Glauber dynamics of a lattice gas on the three-leg tube

Every site of the three-leg tube (each site has 2 leg bonds and 2 rung bonds) has a particle (●) or none (○). A configuration's weight has a factor 3 per leg bond with both ends occupied, 1/2 per rung bond with both ends occupied and 3 per particle. At rate 1 each site is redrawn given the rest. Bound the generator's least nonzero decay rate Δ, for all large periodic systems whose length is a multiple of 6 cells.

All bounds and ranges are rounded outwards (lower limits down, upper ones up). The percentage width comes from the printed bounds.

Dobrushin's bound. A one-site difference between two coupled copies heals at rate 1. It spreads to a neighbour no faster than its influence, the total variation by which it changes that neighbour's law. So Δ ≥ 1 − Σ influence. Throughout, outside neighbours are treated as independent, even if shared or adjacent, which only adds cases. A site's law, as one neighbour (the partner) changes, with one row for each value of its odds:
other neighbours | odds ●:○ without the partner | P(●) if the partner is ●, ○ | influence
leg bond:
leg ●, rung ●● | 9:4 | 27/31, 9/13 | 72/403
leg ●, rung ●○ | 9:2 | 27/29, 9/11 | 36/319
leg ●, rung ○○ | 9:1 | 27/28, 9/10 | 9/140
leg ○, rung ●● | 3:4 | 9/13, 3/7 | 24/91
leg ○, rung ●○ | 3:2 | 9/11, 3/5 | 12/55
leg ○, rung ○○ | 3:1 | 9/10, 3/4 | 3/20
rung bond:
leg ●●, rung ● | 27:2 | 27/31, 27/29 | 54/899
leg ●●, rung ○ | 27:1 | 27/29, 27/28 | 27/812
leg ●○, rung ● | 9:2 | 9/13, 9/11 | 18/143
leg ●○, rung ○ | 9:1 | 9/11, 9/10 | 9/110
leg ○○, rung ● | 3:2 | 3/7, 3/5 | 6/35
leg ○○, rung ○ | 3:1 | 3/5, 3/4 | 3/20
Here 1 − (2·24/91 + 2·6/35) gives Δ ≥ 59/455.

Pairs. Minus the generator is a sum H of projectors hₓ = 1 − (conditional average over site x), which commute unless adjacent, so H² ≥ H + Σ{h,h′} over bonds. Also {h,h′} ≥ −c(h + h′), with c the two sites' maximal correlation given the rest. The largest distinct values:
bond | their odds without each other | joint weights | c²
leg | 3:4, 3:4 | [[27,12], [12,16]] | 288²/(39·28·39·28) = 576/8281
rung | 3:2, 3:2 | [[9,12], [12,8]] | 72²/(21·20·21·20) = 36/1225
So the largest c on each bond equals the largest influence, and this gains nothing on Dobrushin.

The coefficient of h may depend on the other sites, which h leaves alone. An exact check shows {h,h′} + ah + a′h′ ≥ 0 with these a, listed by the site's odds without its partner, for partner ●, ○:
leg bond: 9:4 → 0.25, 0.08; 9:2 → 0.21, 0.01; 9:1 → 0.21, −0.05; 3:4 → 0.34, 0.21; 3:2 → 0.28, 0.13; 3:1 → 0.26, 0.03
rung bond: 27:2 → 0.06, 0.16; 27:1 → 0.04, 0.1; 9:2 → 0.1, 0.26; 9:1 → 0.07, 0.21; 3:2 → 0.1, 0.26; 3:1 → 0.1, 0.28
Over its bonds, a site's a add up, for example, to 2·0.25 + 2·0.06 = 0.62 amid leg ●●, rung ●●; 2·0.21 + 0.16 + 0.04 = 0.62 amid leg ●●, rung ●○; 0.08 + 0.34 + 2·0.1 = 0.62 amid leg ●○, rung ●●; 0.01 + 0.28 + 0.26 + 0.07 = 0.62 amid leg ●○, rung ●○; −0.05 + 0.26 + 2·0.21 = 0.63 amid leg ●○, rung ○○; 2·0.21 + 2·0.1 = 0.62 amid leg ○○, rung ●●; 2·0.13 + 0.26 + 0.1 = 0.62 amid leg ○○, rung ●○. The largest possible sum is 0.63, so Δ ≥ 0.37.

Clusters. A semidefinite program shares the products in H² among the bonds and the connected sets of k sites, so that each set's Σb{h,h′} + Σah is ≥ 0 for every boundary. Then Δ ≥ 1 − Σa, summed over the sets that contain a site.
k | shapes | boundary cases | Δ ≥ (each a constant) | Δ ≥ (each a depends on the neighbours) | unknowns in the latter | seconds
2 | 2 | 42 | 0.129 | 0.401 | 24 | 0.06
3 | 3 | 259 | 0.356 | 0.526 | 100 | 0.9
4 | 7 | 1645 | 0.411 | 0.532 | 273 | 30
Without the positive products of non-neighbours, k = 4 gives 0.500.

Upper bound. Δ ≤ ⟨H²⟩/⟨H⟩ for any test function. Take Σεₓuₓ, with u = 1, 0 on ●, ○ and ε having phases in multiples of π/3 whose differences have mean cosine 1 on leg bonds and −1/2 on rung bonds (averaging over the pattern's symmetric images gives every such bond that mean). With dₓ = hₓuₓ, the ratio is 1 + 2Σ_bonds Re(ε*ε′)⟨dd′⟩/Σ_sites |ε|²⟨d²⟩. Each average lies between its extremes over all boundary conditions of a surrounding patch:
patch | ⟨d²⟩ | ⟨dd′⟩ leg | ⟨dd′⟩ rung | Δ ≤
8 sites (0.01 s) | 0.102 to 0.161 | −0.0301 to −0.0138 | 0.0068 to 0.0141 | 0.787
10 sites (0.02 s) | 0.113 to 0.147 | −0.029 to −0.0166 | 0.0082 to 0.013 | 0.719
14 sites (0.03 s) | 0.12 to 0.134 | −0.0239 to −0.02 | 0.0089 to 0.0104 | 0.636
20 sites (1 s) | 0.125 to 0.129 | −0.0227 to −0.0217 | 0.00945 to 0.00975 | 0.591
Per cell, the last is 1 + (−6·0.0217 − 3·0.00945)/(3·0.129). So 0.532 ≤ Δ ≤ 0.591, a width of 10% of the upper bound.